Spin-3/2 Ising model on the pyrochlore lattice, with J₁, J₂, J₃ and D

The infinite pyrochlore lattice has sites (0,0,0), (1,1,0), (1,0,1), (0,1,1), repeated with periods (2,2,0), (2,0,2) and (0,2,2), with metric R² = x² + y² + z². Each site has a doubled spin S = ±1 or ±3, and H = Σ J SᵢSⱼ + Σ D Sᵢ², counting each pair once, with couplings labelled by symmetry class.

class | R² | example | pairs per site
1 | 2 | (0,0,0) to (1,1,0) | 3
2 | 6 | (0,0,0) to (2,−1,1) | 6
3 | 8 | (0,0,0) to (−2,2,0), no site at its midpoint | 3

Bound the ground-state energy per site, E₀, for (J₁, J₂, J₃, D) = (5, −1, 1, 1), (−20, 14, −10, 69) and (−5, 2, 2, 10).

With spatial averages Q = ⟨S²⟩ and C = ⟨SᵢSⱼ⟩, the energy per site is E = 3J₁C₁ + 6J₂C₂ + 3J₃C₃ + DQ. An inequality that holds in every state of a small cluster can be averaged over all the cluster's symmetry images. That makes it a linear constraint on these moments in any configuration, periodic or not. Below, a, b, c, … are the values on a cluster's sites, in order, and brackets give the classes of their pairs. Each step adds a constraint that the last optimum violates, and minimizes E again. The steps were picked from a wider search, with the final certificate known.

For (5, −1, 1, 1), E = Q + 15C₁ − 6C₂ + 3C₃. Term by term, E ≥ −215 at the moments (Q, C₁, C₂, C₃) = (1, −9, 9, −9).
On the pair a (0,0,0), b (−2,2,0) [in class 3], ⟨(a+b)²⟩ = 2Q + 2C₃, so L₁ = Q + C₃ ≥ 0. It was −8 at the last optimum; now linear programming gives E ≥ −207 at (9, −9, 9, −9).
On the equilateral triangle a (0,0,0), b (1,1,0), c (1,0,1) [all pairs in class 1], ⟨(a+b+c)²⟩ = 3Q + 6C₁ ≥ 1, as the sum is odd, so L₂ = −1 + 3Q + 6C₁ ≥ 0. It was −28; now E ≥ −137 at (9, −13/3, 9, −9).
On (0,0,0), (1,1,0), (2,−1,1) [ab in class 1; ac, bc in 2], (a+b−c)² ≥ 1 gives L₃ = −1 + 3Q + 2C₁ − 4C₂ ≥ 0. It was −56/3; now E ≥ −109 at (9, −13/3, 13/3, −9).
On (0,0,0), (−2,2,0), (−2,0,2) [all pairs in class 3], (a+b+c)² ≥ 1 gives L₄ = −1 + 3Q + 6C₃ ≥ 0. It was −28; now E ≥ −95 at (9, −13/3, 13/3, −13/3).
On the sites of L₃, ab − ac − bc ≥ −9 in all 4³ states, so L₅ = 9 + C₁ − 2C₂ ≥ 0. It was −4; now E ≥ −83 at (9, −13/3, 7/3, −13/3).
On the sites of L₄, ab + ac + bc ≥ −9 in all 4³ states, so L₆ = 3 + C₃ ≥ 0. It was −4/3; now E ≥ −79 at (9, −13/3, 7/3, −3).
On the regular tetrahedron a (0,0,0), b (1,1,0), c (1,0,1), d (0,1,1) [all pairs in class 1], ⟨(a+b+c+d)²⟩ = 4Q + 12C₁, so L₇ = Q + 3C₁ ≥ 0. It was −4; now E ≥ −63 at (9, −3, 3, −3).
The certificate is E + 63 = 3L₅ + 3L₆ + 4L₇ + 3(9 − Q), in which no term is negative. From above, a search of periodic cells suggests S = −3 where 2x + y ≡ 0, 3 mod 4; otherwise S = +3 (8-site cell). Per cell SᵢSⱼ sums to −72 over 24, 144 over 48 and −72 over 24 pairs, which matches the optimum, so E₀ = −63.
Relative to the ordering energy (a uniformly random configuration’s energy minus this one’s), 5 + 63 = 68, the gap went 224%, 212%, 109%, 68%, 47%, 29%, 24%, 0, and dropping one constraint reopens it to 18% (L₅), 5.9% (L₆) or 24% (L₇). For general couplings the multipliers are −3J₂ on L₅, 3J₃ on L₆, J₁ + J₂ on L₇ and J₁ + J₂ − D on (9 − Q). Varying D alone, the proof holds for D ≤ 4.

For (−20, 14, −10, 69), E = 69Q − 60C₁ + 84C₂ − 30C₃. With L₁ to L₇, E ≥ −1497 at (1, 9, −9, 9).
On (0,0,0), (2,−1,1) [in class 2], ⟨(a+b)²⟩ = 2Q + 2C₂, so L₈ = Q + C₂ ≥ 0. It was −8; now E ≥ −945 at (9, 9, −9, 9).
On (−1,−1,0), (0,0,0), (1,0,1) [ab, bc in 1; ac in 2], (a−b+c)² ≥ 1 gives L₉ = −1 + 3Q − 4C₁ + 2C₂ ≥ 0. It was −28; now E ≥ −525 at (9, 2, −9, 9).
On (2,2,0), (1,0,1), (3,1,2) [all pairs in class 2], (a+b+c)² ≥ 1 gives L₁₀ = −1 + 3Q + 6C₂ ≥ 0. It was −28; now E ≥ −273 at (9, 13/3, −13/3, 9).
On (2,−2,0), (0,0,0), (1,0,1) [bc in 1; ac in 2; ab in 3], (a−b+c)² ≥ 1 gives L₁₁ = −1 + 3Q − 2C₁ + 2C₂ − 2C₃ ≥ 0. It was −28/3; now E ≥ −133 at (9, 13/3, −13/3, 13/3).
On the sites of L₁₀, ab + ac + bc ≥ −9 in all 4³ states, so L₁₂ = 3 + C₂ ≥ 0. It was −4/3; now E ≥ −85 at (19/3, 3, −3, 3).
On a (1,1,0), b (2,2,0), c (1,0,1), d (3,2,1), e (2,0,2) [ab, ac, bd, ce in 1; ad, ae, bc, de in 2; be, cd in 3], ⟨(a−b−c+d+e)²⟩ = 5Q − 8C₁ + 8C₂ − 4C₃ ≥ 1, so L₁₃ = −1 + 5Q − 8C₁ + 8C₂ − 4C₃ ≥ 0. It was −88/3; now E ≥ 31 at (1, 1/3, −1/3, −1/3).
The certificate is E − 31 = 4L₁₀ + (15/2)L₁₃ + (39/2)(−1 + Q). Take S = −1 where z ≡ 0 mod 2; otherwise S = +1 (4-site cell). Per cell SᵢSⱼ sums to −4 over 12, −8 over 24 and 12 over 12 pairs, and the moments are (1, −1/3, −1/3, 1), so E₀ = 31.
Relative to the ordering energy, 345 − 31 = 314, the gap went 487%, 311%, 177%, 97%, 52%, 37%, 0, and dropping one constraint reopens it to 5.1% (L₁₀) or 37% (L₁₃).

For (−5, 2, 2, 10), E = 10Q − 15C₁ + 12C₂ + 6C₃. With L₁ to L₁₃, E ≥ −30 at (9, 6, −1, −3).
On the regular hexagon a (1,1,0), b (2,2,0), c (1,0,1), d (3,2,1), e (2,0,2), f (3,1,2) [ab, ac, bd, ce, df, ef in 1; ad, ae, bc, bf, cf, de in 2; af, be, cd in 3], ⟨(a−b−c+d+e−f)²⟩ = 6Q − 12C₁ + 12C₂ − 6C₃, so L₁₄ = Q − 2C₁ + 2C₂ − C₃ ≥ 0. It was −2; now E ≥ −71/3 at (19/3, 13/3, −1/3, −3).
On a (1,1,0), b (2,2,0), c (1,0,1), d (0,1,1), e (2,0,2), f (0,2,2), add these lines, whose means follow the arrows:
  5(a² + c² + d²) + 3(b² + e² + f²) → 24Q
  −8(ab + ac + ad + cd + ce + df) → −48C₁
  6(ae + af + bc + bd + cf + de) → 36C₂
  6(be + bf + ef) → 18C₃
Over 4⁶ states the least sum is −106, so L₁₅ = 53 + 12Q − 24C₁ + 18C₂ + 9C₃ ≥ 0. It was −8; now E ≥ −143/7 at (39/7, 79/21, −1/3, −55/21).
On a (3,0,−1), b (3,−1,0), c (4,0,0), d (1,1,0), e (2,2,0), f (1,0,1), g (3,2,1), k (2,0,2), l (3,1,2), add:
  9(d² + e² + f² + g² + k² + l²) + 6(a² + b² + c²) → 72Q
  −12(de + df + eg + fk + gl + kl) → −72C₁
  6(dg + dk + ef + el + fl + gk) → 36C₂
  16(af + ag + bd + bl + ce + ck) + 12(dl + ek + fg) → 132C₃
Over 4⁹ states the least sum is −216, so L₁₆ = 18 + 6Q − 6C₁ + 3C₂ + 11C₃ ≥ 0. It was −20/21; now E ≥ −59/3 at (19/3, 3, −5/3, −3).
The certificate is E + 59/3 = (1/30)L₄ + (39/10)L₁₄ + (1/10)L₁₅ + (4/5)L₁₆. Take S = +3 at (0,2,−2), (1,3,−2), (0,0,0), (1,5,0), (1,0,1), (0,5,1), (1,2,3), (0,3,3); S = −3 at (1,−1,−2), (1,−2,−1), (2,2,0), (3,3,0), (3,2,1), (2,3,1), (0,−2,2), (3,1,2), (0,−1,3), (3,0,3), (0,0,4), (0,1,5); otherwise S = +1, with periods (4,0,0), (2,6,0), (2,0,6) (36-site cell). Per cell SᵢSⱼ sums to 268 over 108, −264 over 216 and −260 over 108 pairs, and the moments are (49/9, 67/27, −11/9, −65/27), so −59/3 ≤ E₀ ≤ −107/9. The gap, (1/30)·(8/9) + (39/10)·(4/9) + (1/10)·(136/9) + (4/5)·(152/27) = 70/9, comes from L₄ = 8/9, L₁₄ = 4/9, L₁₅ = 136/9 and L₁₆ = 152/27. The search did not close it.
Relative to the ordering energy, 50 + 107/9 = 557/9, the gap went 29%, 19%, 14%, 13%, and dropping one constraint widens it to 17% (L₁₄), 15% (L₁₅) or 14% (L₁₆). Dropping just L₄ costs nothing. The simpler choice of S = −1 at (0,−1,−1), (0,0,0), (3,3,0), (1,5,0), (2,1,3), (1,2,3); S = +1 at (0,3,−1), (1,1,0), (0,4,0), (3,2,1), (1,3,2), (0,1,5); S = −3 at (−2,2,0), (−1,3,0), (1,0,1), (0,1,1), (−1,2,1), (2,0,2), (3,1,2), (0,2,2), (3,0,3), (0,3,3); otherwise S = +3, with periods (2,4,−2), (−2,4,2), (2,0,6) (32-site cell) has moments (6, 13/4, −3/4, −7/3), so the certificate's nonzero terms are L₄ = 3, L₁₄ = 1/3, L₁₅ = 25/2 and L₁₆ = 79/12, and it lies (1/30)·3 + (39/10)·(1/3) + (1/10)·(25/2) + (4/5)·(79/12) = 95/12 above the lower bound.

The searches whose results were kept took 3 s.